Temple and Schur bounds for Ni₄ as a cubane

All 4 sites are Ni²⁺ (s = 1). H = Σ J Sᵢ·Sⱼ over 6 bonds (model values, cm⁻¹):
J = 10 on 1–2
J = 8 on 1–4, 2–3, 2–4, 3–4
J = 6 on 1–3
Bound E(S), the lowest energy of total spin S, and find the ground state's spin.

Bounds are rounded outwards (lower ones down, upper ones up), and the squared elements w and the terms of Schur's sum are rounded up. Errors and differences come from the printed numbers.

With S(…) summing spins, H is H₀ = 6 S₁·S₃ + 8 S(1,3)·S₄ + 8 S(1,3,4)·S₂ plus V = 2 S₁·S₂. If S(1,3) and S(1,3,4) have spins a and b, H₀ has Kambe's levels ε = −a(a+1) + 4 S(S+1) − 28. Also 2 S₁·S₂ ≥ −2×1×(1 + 1) = −4.

By Weyl, a sector's nth level is at least its nth ε − 4; ρ is this bound for n = 2. Its first Kambe state has ⟨H⟩ = η ≥ E, where each bond of V adds J × projection factors × the dot product of the groups it joins. V's squared elements w to other states follow from 6j symbols, and only nonzero ones are listed. Temple gives E ≥ η − Σw/(ρ − η) if η < ρ. The Schur complement gives E ≥ L if L < ρ and Σ w/(ε − 4 − L) ≤ η − L.

S = 0, 3 multiplets: (a, b) = (2, 1) at ε = −34, (1, 1) at −30, (0, 1) at −28.
  η = −34 + 2×(3/4)×(−2) = −37, and ρ = −34.
  To (1, 1) at −30: w = 2²×5/12 < 1.667
  Temple: E ≥ −37 − 1.667/3 ≥ −37.556.
  Schur: L = −37.48 works, as 1.667/3.48 ≤ 0.4791 ≤ 0.48.

S = 1, 6 multiplets: (a, b) = (2, 1) at ε = −26, (2, 2) at −26, (1, 0) at −22, (1, 1) at −22, …
  η = −26 + 2×(3/4)×(−1) = −27.5. The lowest ε is degenerate, so Weyl's E ≥ −30 stands.

Diagonalization certifies −37.2916 ≤ E(0) ≤ −37.2915. Errors from that upper end, relative to η − E ≈ −37 + 37.2915 = 0.2915, with Schur and Ritz keeping the lowest Kambe states exactly:
  Weyl: ≥ −38 (243%)
  Temple: ≥ −37.556 (91%)
  1 state: ≥ −37.48 (65%), ≤ −37 (100%)
  2 states: ≥ −37.314 (7.7%), ≤ −37.265 (9.1%)
Second-order perturbation theory, −37 − 1.667/4 ≈ −37.417, is too low by 43% of η − E.

For other spins Weyl gives E(2) ≥ −14 from (2, 1), E(3) ≥ 10 from (2, 2), E(4) ≥ 42 from (2, 3). So S = 0 is lowest, by between −30 + 37.2915 = 7.2915 and −27.5 + 37.2916 = 9.7916 cm⁻¹.